A massless particle in a harmonic trap with a Gaussian dimple: local-energy bounds for a nonlocal operator

In the continuum in three dimensions (ħ = c = 1), H = |p| + V(r), where |p| = √(−∇²) and V = r²/2 − e^(−2r²). Bound the lowest level E for ℓ = 0, ℓ = 1 and ℓ = 3. Gaps are relative to the kinetic energy.

Bounds are rounded outwards (lower ones down, upper ones up). Gaps come from the printed numbers.

Dividing out r^ℓ turns each sector into the radial problem in D = 3 + 2ℓ dimensions. The kernel of |p| is negative off the diagonal, so Barta's inequality survives: E ≥ inf L, with L = V + (|p|ψ)/ψ, for any positive ψ. Take ψ = z^h Q(z), with z = a²/(a² + r²), h = (D + 1)/2 and a polynomial Q. Since z^h is the Poisson kernel, |p| acts on it by a derivative in a, and further derivatives give |p|z^(h+j) = z^h Tⱼ(z)/a, with T₀ = 2hz − 1 and Tⱼ₊₁ = Tⱼ + [Tⱼ/2 − (1 − z)(hTⱼ + zTⱼ′)]/(h + j). For each number of terms, a is chosen anew and linear programs choose Q, which is rounded to integers, and interval arithmetic proves each infimum. The tables show L at a few radii, the Ritz upper bound from the same functions, and the gap between the two bounds.

For ℓ = 0, D = 3, and the recursion starts with T₀ = −1 + 4z, T₁ = −1/4 − 2z + 6z², T₂ = −1/8 − z/2 − 3z² + 8z³ and T₃ = −5/64 − z/4 − 3z²/4 − 4z³ + 10z⁴.
- a = 1.2 and Q = 1 give L = V + (−5 + 20z)/6 ≥ 1.493, tightest at r ≈ 0 and 1.1. This ψ has ⟨|p|⟩ = 5/4 and ⟨V⟩ ≈ 0.43116.
- a = 1.2 and Q = 1 + 19z − 26z² + 12z³ give L = V + (−275 − 1920z + 14640z² − 20480z³ + 9600z⁴)/(96Q) ≥ 1.527, tightest at r ≈ 0.57.
- a = 2 and Q = 1 + 2013z − 15542z² + 54838z³ − 65937z⁴ + 28814z⁵ give L ≥ 1.5644, tightest at r ≈ 0 and 0.95.
- With two or three terms the search removed under 15% of the error, so no bound is listed.
terms | L(0.15) | L(0.5) | L(1) | L(2) | L(5) | lower | upper | gap | lower bound's time
1 | 1.504 | 1.525 | 1.499 | 2.049 | 11.85 | 1.493 | 1.6812 | 13% | 7 ms
4 | 1.680 | 1.532 | 1.561 | 1.788 | 10.696 | 1.527 | 1.5729 | 3.2% | 0.3 s
6 | 1.5675 | 1.5765 | 1.5648 | 1.5653 | 9.436 | 1.5644 | 1.57162 | 0.50% | 0.5 s
With up to eight terms Ritz reaches 1.57161, which leaves a gap of 0.50% of the kinetic energy, itself about 1.43.

For ℓ = 1, D = 5, and the recursion starts with T₀ = −1 + 6z, T₁ = −1/6 − 2z + 8z², T₂ = −1/16 − 3z/8 − 3z² + 10z³ and T₃ = −1/32 − 3z/20 − 3z²/5 − 4z³ + 12z⁴.
- a = 1.5 and Q = 1 give L = V + (−2 + 12z)/3 ≥ 2.33, tightest at r = 0. This ψ has ⟨|p|⟩ = 5/3 and ⟨V⟩ ≈ 0.99902.
- a = 1.5 and Q = 4 + z give L = V + (−25 + 132z + 48z²)/(9Q) ≥ 2.41, tightest at r ≈ 1.4.
- a = 1.2 and Q = 10 − 12z + 5z² give L = V + (−665 + 6570z − 8880z² + 4000z³)/(96Q) ≥ 2.442, tightest at r ≈ 1.3.
- a = 1.5 and Q = 1 + 10503z − 14492z² + 6670z³ give L = V + (−16867 − 265056z + 1975968z² − 2745600z³ + 1280640z⁴)/(24Q) ≥ 2.484, tightest at r ≈ 0.63 and 1.4.
- a = 2 and Q = 128 − 1116z + 2976z² + 37z³ − 3986z⁴ + 2578z⁵ give L ≥ 2.5299, tightest at r ≈ 0, 0.95 and 1.7.
terms | L(0.25) | L(0.6) | L(1.5) | L(3) | L(6) | lower | upper | gap | lower bound's time
1 | 2.37 | 2.47 | 2.45 | 4.63 | 17.57 | 2.33 | 2.666 | 18% | 8 ms
2 | 2.48 | 2.54 | 2.42 | 4.59 | 17.53 | 2.41 | 2.564 | 8.0% | 0.2 s
3 | 2.506 | 2.459 | 2.458 | 4.602 | 17.54 | 2.442 | 2.5583 | 6.1% | 0.3 s
4 | 2.530 | 2.484 | 2.491 | 4.216 | 16.09 | 2.484 | 2.5355 | 2.7% | 0.4 s
6 | 2.5346 | 2.5354 | 2.5308 | 2.5402 | 17.79 | 2.5299 | 2.53240 | 0.13% | 0.5 s
With up to eight terms Ritz reaches 2.53238, which leaves a gap of 0.13% of the kinetic energy, itself about 1.92.

For ℓ = 3, D = 9, and the recursion starts with T₀ = −1 + 10z, T₁ = −1/10 − 2z + 12z², T₂ = −1/40 − z/4 − 3z² + 14z³ and T₃ = −1/112 − z/14 − 3z²/7 − 4z³ + 16z⁴.
- a = 1.5 and Q = 1 give L = V + (−2 + 20z)/3 ≥ 3.68, tightest at r ≈ 1.8. This ψ has ⟨|p|⟩ = 3 and ⟨V⟩ ≈ 1.0521.
- a = 2 and Q = 1 + 14z give L = V + (−6 − 45z + 420z²)/(5Q) ≥ 3.83, tightest at r ≈ 1.7.
- a = 1.5 and Q = 7 − 11z + 5z² give L = V + (−241 + 3630z − 5880z² + 2800z³)/(60Q) ≥ 3.85, tightest at r ≈ 1.6.
- a = 1.5 and Q = 1 + 20628z − 45148z² + 27199z³ give L = V + (−659651 − 17865000z + 207941040z² − 414886080z³ + 243703040z⁴)/(840Q) ≥ 3.899, tightest at r ≈ 1.0 and 1.8.
- a = 2 and Q = 437 − 4625z + 17687z² − 27631z³ + 19518z⁴ − 5120z⁵ give L ≥ 3.97, tightest at r ≈ 1.2 and 1.8.
terms | L(0.3) | L(1) | L(2) | L(4) | L(10) | lower | upper | gap | lower bound's time
1 | 4.95 | 4.31 | 3.73 | 8.16 | 49.48 | 3.68 | 4.053 | 14% | 7 ms
2 | 4.00 | 4.08 | 3.91 | 8.09 | 49.08 | 3.83 | 3.988 | 5.8% | 0.2 s
3 | 4.03 | 3.95 | 3.96 | 8.36 | 49.60 | 3.85 | 4.000 | 5.5% | 0.3 s
4 | 6.489 | 3.900 | 3.922 | 7.736 | 47.37 | 3.899 | 3.9768 | 2.8% | 0.3 s
6 | 3.9966 | 3.9736 | 3.9712 | 7.568 | 50.08 | 3.97 | 3.97371 | 0.14% | 0.6 s
With up to eight terms Ritz reaches 3.97349, which leaves a gap of 0.13% of the kinetic energy, itself about 2.73.

The step from ℓ = 0 to ℓ = 1 is between 0.9582 and 0.9680.